Diffusion coefficient of a generalized exclusion process with up to 3 particles a site

Each site of an infinite chain holds 0 to 3 particles. Strings of adjacent sites change at these rates:
10 ⇌ 01: 3 both ways
11 ⇌ 02: 2 both ways
12 ⇌ 03: 2 forward, 4 back
20 ⇌ 11: 2 both ways
21 ⇌ 12: 2 both ways
22 ⇌ 13: 2 forward, 4 back
30 ⇌ 21: 4 forward, 2 back
31 ⇌ 22: 4 forward, 2 back
32 ⇌ 23: 2 both ways
In equilibrium the sites are independent, and 0, 1, 2, 3 have probabilities 2/7, 2/7, 2/7, 1/7. Particles are conserved, so there is no gap: if nothing else is conserved, hydrodynamics predicts that a wave of small wave number k relaxes at the rate Dk². Bound the Green–Kubo coefficient D.

Bounds are rounded outwards (lower ones down, upper ones up). Percentages come from the printed bounds, and the one after “at least” is rounded down.

The density is 9/7, and the particle number's variance per site is χ = 52/49. By the Varadhan–Spohn formula, Dχ is the infimum of ΣPc(d + δG)². The sum is over the forward moves, of probability P, rate c and particle displacement d, and δG is the change in any weighted count G of local patterns. G = 0 gives Dχ ≤ (4/49)(3) + (4/49)(2) + (4/49)(2) + (4/49)(2) + (4/49)(2) + (4/49)(2) + (2/49)(4) + (2/49)(4) + (2/49)(2) = 72/49, so D ≤ 18/13.

Upper bounds. Let N count a pattern, with * for any site. Scaling one count optimally removes b²/A, where b = ΣPc·d·δG and A = ΣPc·δG². For G = N(13) − N(31), the flux Pc splits by (d, δG) as (1, −2): 24/2401, (1, −1): 496/2401, (1, 0): 2196/2401, (1, 1): 800/2401, (1, 2): 12/2401. The distinct gains from a pattern of up to 2 sites that contains no 0, alone or less its mirror image:
G | b | A | D ≤
N(13) | 20/343 | 148/343 | 1.378
N(23) | −8/343 | 600/2401 | 1.383
N(13) − N(31) | 40/343 | 1440/2401 | 1.364
N(23) − N(32) | −16/343 | 1280/2401 | 1.381
Together, N(13) − N(31) and N(12) − N(21) have A = [[1440,−848], [−848,2352]]/2401 and b = (40/343, 0). The weights −A⁻¹b = (−0.247, −0.0890) remove b·A⁻¹b, and give D ≤ 1.358.

Lower bounds. Take other reversible rates a, of either sign, on the same moves, such that forward minus backward rates in a window equal h(window less its last site) − h(window less its first). Then ΣPa·δG = 0 for every G, and Cauchy–Schwarz gives Dχ ≥ (ΣPad)²/Σ(Pa²/c).
With each rule padded to 2 sites, take a = 8 for 10→01, 8 for 11→02, 9 for 12→03, 8 for 20→11, 9 for 21→12, 5 for 22→13, 18 for 30→21, 10 for 31→22, 10 for 32→23. Then h = 8[1] + 8[2] + 18[3], where brackets test a pattern. So Dχ ≥ (264/49)²/(3082/147), and D ≥ 1.304.

Optimizing over all patterns, or all such rates, within a window:
sites | independent choices of a | D ≥ | D ≤ | seconds
2 | 3 | 1.305 | 1.3575 | <0.01
3 | 3 | 1.305 | 1.3566 | 0.07
4 | 24 | 1.3546 | 1.3565 | 1
5 | 78 | 1.3551 | – | 1

So 1.3551 ≤ D ≤ 1.3565, a width of 0.10% of the upper bound. The uncorrelated estimate G = 0 is too high by at least 2.0%. With the same rates at other densities (a on 4 sites, G on 3):
density | bound from G = 0 | D ≥ | D ≤
201/1639 | 2.326 | 2.323 | 2.324
33/79 | 1.707 | 1.693 | 1.695
123/53 | 1.644 | 1.618 | 1.620
2529/911 | 1.916 | 1.907 | 1.908